A one-dimensional cluster A₂B₂C with contact forces

The real line holds two bosons A of mass 2, two bosons B of mass 1 and one particle C of mass 1. H = Σpᵢ²/2mᵢ + Σgᵢⱼδ(xᵢ − xⱼ) over ten pairs (ħ = 1), where g(AA) = −1, g(AB) = −2, g(AC) = −2, g(BB) = 2 and g(BC) = 1. Is A₂B₂C stable, and where is the bottom E of its spectrum?

Decimal bounds, including those on the margin of stability, are rounded outwards (lower ones down, upper ones up). Percentages come from the printed bounds.

A pair of reduced mass μ has the cusp exp(−κ|x|), with κ = −μg: κ(AA) = 1 × 1 = 1, κ(AB) = 2 × 2/3 = 4/3, κ(AC) = 2 × 2/3 = 4/3, κ(BB) = −2 × 1/2 = −1 and κ(BC) = −1 × 1/2 = −1/2. So A₂ is bound at −½ × 1 × 1 = −1/2, AB is bound at −½ × 4/3 × 2 = −4/3 and AC is bound at −½ × 4/3 × 2 = −4/3.

Hall–Post: the internal kinetic energy is the sum of the pairs' relative ones with weights (mᵢ + mⱼ)/7, and each weight divides that pair's energy. Dropping the BB and BC repulsion leaves E ≥ −(1/2)/(4/7) − 4 × (4/3)/(3/7) − 2 × (4/3)/(3/7) = −469/24 ≥ −19.5417.

Barta: E is at least the least Hψ/ψ of any positive ψ. The product ψ of the ten cusps cancels every δ, and decays in each gap at the rate a = Σκ of the pairs spanning it. With vᵢ = −∂ᵢ ln ψ/mᵢ, the 16 orderings up to reflection have
ordering | a | v | Hψ/ψ = −Σ½mv² | probability
AABBC | 5, 8, 23/6, 5/3 | −5/2, −3/2, 25/6, 13/6, 5/3 | −251/12 | 0.0142
AABCB | 5, 8, 23/6, 7/6 | −5/2, −3/2, 25/6, 8/3, 7/6 | −257/12 | 0.0203
AACBB | 5, 8, 13/3, 7/6 | −5/2, −3/2, 11/3, 19/6, 7/6 | −251/12 | 0.0180
ABABC | 5, 7/2, 23/6, 5/3 | −5/2, 3/2, −1/6, 13/6, 5/3 | −401/36 | 0.0325
ABACB | 5, 7/2, 23/6, 7/6 | −5/2, 3/2, −1/6, 8/3, 7/6 | −419/36 | 0.0465
ABBAC | 5, 7/2, 4, 5/3 | −5/2, 3/2, −1/2, 7/6, 5/3 | −41/4 | 0.0312
ABBCA | 5, 7/2, 4, 5 | −5/2, 3/2, −1/2, −1, 5/2 | −57/4 | 0.0104
ABCAB | 5, 7/2, 7/2, 7/6 | −5/2, 3/2, 0, 7/6, 7/6 | −113/12 | 0.0509
ABCBA | 5, 7/2, 7/2, 5 | −5/2, 3/2, 0, −3/2, 5/2 | −59/4 | 0.0059
ACABB | 5, 4, 13/3, 7/6 | −5/2, 1, −1/6, 19/6, 7/6 | −449/36 | 0.0360
ACBAB | 5, 4, 7/2, 7/6 | −5/2, 1, 1/2, 7/6, 7/6 | −107/12 | 0.0446
BAABC | 7/6, 7/2, 23/6, 5/3 | −7/6, −7/6, −1/6, 13/6, 5/3 | −209/36 | 0.1395
BAACB | 7/6, 7/2, 23/6, 7/6 | −7/6, −7/6, −1/6, 8/3, 7/6 | −227/36 | 0.1992
BABAC | 7/6, 7/2, 4, 5/3 | −7/6, −7/6, −1/2, 7/6, 5/3 | −59/12 | 0.1337
BACAB | 7/6, 7/2, 7/2, 7/6 | −7/6, −7/6, 0, 7/6, 7/6 | −49/12 | 0.1091
BBAAC | 7/6, 13/3, 4, 5/3 | −7/6, −19/6, 1/6, 7/6, 5/3 | −305/36 | 0.1080
The least value, in AABCB, proves E ≥ −257/12 ≥ −21.4167. The probabilities go as 1/Πa, halved for ABCBA and BACAB with no separate mirror image, and averaging with their unrounded values gives E ≤ −7.9775.

The v need not be a gradient. Squaring ∂ᵢ + mᵢvᵢ proves E ≥ −max Σ½mv² whenever the separation speeds of two neighbours, before and after their exchange, add up to at least −2g: 2 for AA, 4 for AB, 4 for AC, −4 for BB and −2 for BC. The optimum rounds to this, with v reversed and negated in mirror images.
ordering | v | Σ½mv²
AABBC | −1.7, −0.7, 3.17, 1.17, 0.46 | 9.1947
AABCB | −1.73, −0.73, 2.91, 1.65, 0.36 | 9.1859
AACBB | −1.7, −0.7, 2.75, 2.01, 0.01 | 9.18135
ABABC | −2.33, 0.22, 0.35, 2.21, 1.52 | 9.17285
ABACB | −2.29, 0.06, 0.42, 2.48, 1.17 | 9.18195
ABBAC | −2.16, 0.98, −1.02, 1.12, 2.13 | 9.18885
ABBCA | −1.91, 1.53, −0.47, −1.08, 1.91 | 9.1603
ABCAB | −2.26, 0.65, −0.66, 1.28, 1.98 | 9.13525
ABCBA | −1.91, 1.39, 0, −1.39, 1.91 | 9.2283
ACABB | −2.21, −0.06, 0.49, 2.75, 0.75 | 9.1885
ACBAB | −2.31, 0.32, −0.37, 1.37, 1.93 | 9.1951
BAABC | −2.45, −1, 0, 2.62, 1.86 | 9.16325
BAACB | −2.58, −0.93, 0.07, 2.76, 1.52 | 9.162
BABAC | −2.21, −1.35, −0.15, 1.23, 2.6 | 9.1687
BACAB | −2.4, −1.31, 0, 1.31, 2.4 | 9.1922
BBAAC | −0.98, −2.98, −0.18, 0.82, 2.67 | 9.18965
In BAACB, for instance, BA has 1.65 + 2.35 = 4 with ABACB, AA has 2 × 1 = 2, AC has 2.69 + 1.31 = 4 with BACAB and CB has −1.24 − 0.76 = −2 with BAABC. Hence E ≥ −9.2283.

For an upper bound, let the rate in a gap depend freely on the two groups that it separates: a = 4.6 for A–AB₂C, 1.7 for B–A₂BC, 2.1 for C–A₂B₂, 6.9 for A₂–B₂C, 4.1 for AB–ABC, 4.3 for AC–AB₂, 4.3 for B₂–A₂C and 4.2 for BC–A₂B.
ordering | probability | v | Σ½mv² | contacts Σga
AABBC | 0.0264 | −2.3, −1.15, 2.7, 2.1, 2.1 | 14.67 | −4.6 − 13.8 + 8.4 + 2.1 = −7.9
AABCB | 0.0326 | −2.3, −1.15, 2.7, 2.5, 1.7 | 14.83 | −4.6 − 13.8 + 4.2 + 1.7 = −12.5
AACBB | 0.0319 | −2.3, −1.15, 2.6, 2.6, 1.7 | 14.82 | −4.6 − 13.8 + 4.3 + 3.4 = −10.7
ABABC | 0.0445 | −2.3, 0.5, −0.05, 2.1, 2.1 | 9.828 | −9.2 − 8.2 − 8.4 + 2.1 = −23.7
ABACB | 0.0549 | −2.3, 0.5, −0.05, 2.5, 1.7 | 9.988 | −9.2 − 8.2 − 8.4 + 1.7 = −24.1
ABBAC | 0.0434 | −2.3, 0.5, −0.2, 1.1, 2.1 | 8.850 | −9.2 + 8.2 − 8.6 − 4.2 = −13.8
ABBCA | 0.0198 | −2.3, 0.5, −0.2, −0.3, 2.3 | 10.77 | −9.2 + 8.2 + 4.3 − 9.2 = −5.9
ABCAB | 0.0563 | −2.3, 0.5, 0, 1.2, 1.7 | 8.300 | −9.2 + 4.1 − 8.2 − 3.4 = −16.7
ABCBA | 0.0104 | −2.3, 0.5, 0, −0.5, 2.3 | 10.83 | −9.2 + 4.1 + 4.1 − 9.2 = −10.2
ACABB | 0.0512 | −2.3, 0.3, 0, 2.6, 1.7 | 10.16 | −9.2 − 8.6 − 8.6 + 3.4 = −23
ACBAB | 0.0537 | −2.3, 0.3, 0.2, 1.2, 1.7 | 8.240 | −9.2 + 4.3 − 8.2 − 3.4 = −16.5
BAABC | 0.1204 | −1.7, −1.2, −0.05, 2.1, 2.1 | 7.298 | −3.4 − 4.1 − 8.4 + 2.1 = −13.8
BAACB | 0.1487 | −1.7, −1.2, −0.05, 2.5, 1.7 | 7.458 | −3.4 − 4.1 − 8.4 + 1.7 = −14.2
BABAC | 0.1176 | −1.7, −1.2, −0.2, 1.1, 2.1 | 6.320 | −3.4 − 8.2 − 8.6 − 4.2 = −24.4
BACAB | 0.0761 | −1.7, −1.2, 0, 1.2, 1.7 | 5.770 | −3.4 − 8.2 − 8.2 − 3.4 = −23.2
BBAAC | 0.1121 | −1.7, −2.6, 0, 1.1, 2.1 | 8.240 | 3.4 − 8.6 − 4.3 − 4.2 = −13.7
The unrounded entries give E ≤ −8.5409, and sums of 3, 8 and 24 such functions, with identical particles told apart and then symmetrized, give −8.6548, −8.7028 and −8.7498 (3.9 s).

Against E ≤ −8.7498, relative gaps are 123% for Hall–Post, 145% for Barta and 4.9% for the unrounded v, whose bound is −9.1773 (0.13 s). Dropping the BB repulsion lowers that to −10.700. Dropping the BC repulsion lowers that to −10.923. Uncertified, the optimum's multipliers (and the trial state) give probability 0.119 (0.133) to BAACB, 0.098 (0.112) to BAABC and 0.086 (0.110) to BABAC, the trial state's three likeliest orderings, while ⟨δ⟩ is 2.01 (2.01) for AA, 1.50 (1.48) for AB, 1.65 (1.64) for AC, 0.44 (0.63) for BB and 0.68 (0.82) for BC.

The same bound on the fragments gives thresholds of at least −7.3362 for B + A₂BC, at least −6.6515 for C + A₂B₂, at least −4.2163 for BC + A₂B, at least −4.2163 for B₂ + A₂C, at least −3.5834 for AB + ABC, at least −3.4770 for AC + AB₂, at least −2.8033 for A + AB₂C and −1/2 for A₂ + B₂C. So A₂B₂C is stable, by at least 1.4136, or about 16% of |E|.